The Ising ferromagnet in a field on a three-dimensional net with coordination 6, from its Lee–Yang zeros

The infinite net has sites A and B in each cell (r₁,r₂,r₃). The bonds are A–B, A–B(−1,0,0), A–B(0,−1,0), A–B(0,0,−1), A–B(−1,−1,0), A–B(0,−1,−1) and their translates, where a bare letter means cell 0. Relative to all spins up, each bond of unlike spins has weight u = e^(−2βJ) = 3/5, and each down spin z = e^(−2βh) = 1/3. Bound p = lim (ln Z)/N per site.

Bounds are rounded outwards (lower ones down, upper ones up), and the table's gaps come from the printed numbers.

By Lee and Yang all zeros lie at z = e^(iθ), so p is the mean of g(x) = ½ ln(4/9 + (1/3)x) over x = 2 − 2cos θ in [0, 4], and g's derivatives alternate in sign. The cluster expansion p = Σ bₖzᵏ gives cₖ = ⟨cos kθ⟩ = −k bₖ, and then ⟨x⟩ = 2 − 2c₁, ⟨x²⟩ = 6 − 8c₁ + 2c₂, and so on.

A cell has two sites of coordination 6, six bonds, no triangles and six four-rings. Expanding the density of down spins on Weitz's tree of self-avoiding walks gives:
b₁ = u⁶, so c₁ ≈ −0.04666
b₂ = 3u¹⁰ − (7/2)u¹², so c₂ ≈ −0.02104
b₃ = 15u¹⁴ − 36u¹⁶ + (64/3)u¹⁸, so c₃ ≈ −0.01130
b₄ = 3u¹⁶ + 83u¹⁸ − (657/2)u²⁰ + 405u²² − (651/4)u²⁴, so c₄ ≈ −0.007299
b₅ = u¹⁸ + 42u²⁰ + 441u²² − 2824u²⁴ + 5547u²⁶ − 4614u²⁸ + (7036/5)u³⁰, so c₅ ≈ −0.005002
b₆ = 30u²² + 398u²⁴ + 1911u²⁶ − (45549/2)u²⁸ + 65274u³⁰ − 85200u³² + 53538u³⁴ − (39530/3)u³⁶, so c₆ ≈ −0.003615
The next cₖ are about −0.00270, −0.00208.

For k = 0, 1, …, the moments mₖ = ⟨xᵏ⟩ begin 1, 32708/15625, then about 6.33116, 21.1698, 74.2132, 267.426. The means of (4 − x)xᵏ begin 29792/15625, then about 2.04208, 4.15489, 10.4658, 29.4269. These means, and the rules and series below, use the unrounded cₖ.

A Gauss, Radau or Lobatto rule replaces the spectrum by a few weighted nodes with the same moments up to order K, fixing none, one or both ends of x's range as nodes. The others are the roots of a polynomial that is orthogonal under the weight which vanishes at those ends. The rule integrates a Hermite interpolant of g, whose remainder has one sign, so rules with a node at 0 give lower bounds and the others upper bounds.
K = 1: Lobatto gives 0.4767 g(0) + 0.52333 g(4) ≈ −0.1933 + 0.1506, so p ≥ −0.043.
   Gauss gives g(2.093), so p ≤ 0.067.
K = 2: Radau gives 0.3079 g(0) + 0.6921 g(3.024) ≈ −0.125 + 0.129, so p ≥ 0.004.
   Radau gives 0.6510 g(1.071) + 0.3490 g(4) ≈ −0.0720 + 0.1004, so p ≤ 0.029.
K = 3: Lobatto gives 0.22576 g(0) + 0.51067 g(2.0346) + 0.2636 g(4) ≈ −0.0915 + 0.0295 + 0.0758, so p ≥ 0.0138.
   Gauss, from the roots of x² − 4.061476x + 2.170774, gives 0.477613 g(0.633196) + 0.522387 g(3.42828) ≈ −0.100858 + 0.120665, so p ≤ 0.0199.
K = 4: Radau, from the roots of x² − 5.0392x + 5.1278, gives 0.17754 g(0) + 0.40170 g(1.4148) + 0.42076 g(3.6244) ≈ −0.07199 − 0.01761 + 0.10568, so p ≥ 0.0160.
   Radau, from the roots of x² − 3.057x + 1.095, gives 0.3751 g(0.4144) + 0.41395 g(2.643) + 0.21097 g(4) ≈ −0.1013 + 0.0583 + 0.0607, so p ≤ 0.0177.

Gaps are relative to the last row's midpoint, p ≈ 0.0169.
K | p ≥ | p ≤ | gap/p
5 | 0.01666 | 0.01711 | 2.7%
6 | 0.01682 | 0.01696 | 0.83%
7 | 0.016869 | 0.016907 | 0.22%
8 | 0.016882 | 0.016894 | 0.071%
These rules and 8 exact moments took 2 s. Up to K = 1 the lower rules don't beat the trivial p ≥ 0. The cluster expansion begins with about 0.01555 + 0.001169 + 0.0001395 + 2.253×10⁻⁵ ≈ 0.01688. Over a range of z, until the bounds grow wide, K = 8 gives:
z | p ≥ | p ≤
1/10 | 0.004774 | 0.004775
1/4 | 0.012388 | 0.012390
1/3 | 0.016882 | 0.016894
1/2 | 0.02638 | 0.02680

The magnetization is M = ⟨(8/9)/(4/9 + (1/3)x)⟩. That function's derivatives have the opposite signs, so the K = 8 rules swap sides and give 0.96305 ≤ M ≤ 0.96325. Using only |cₖ| ≤ 1 beyond order 8 would leave a gap of 1.6×10⁻⁵ in p, 1.3 times the one in the row K = 8.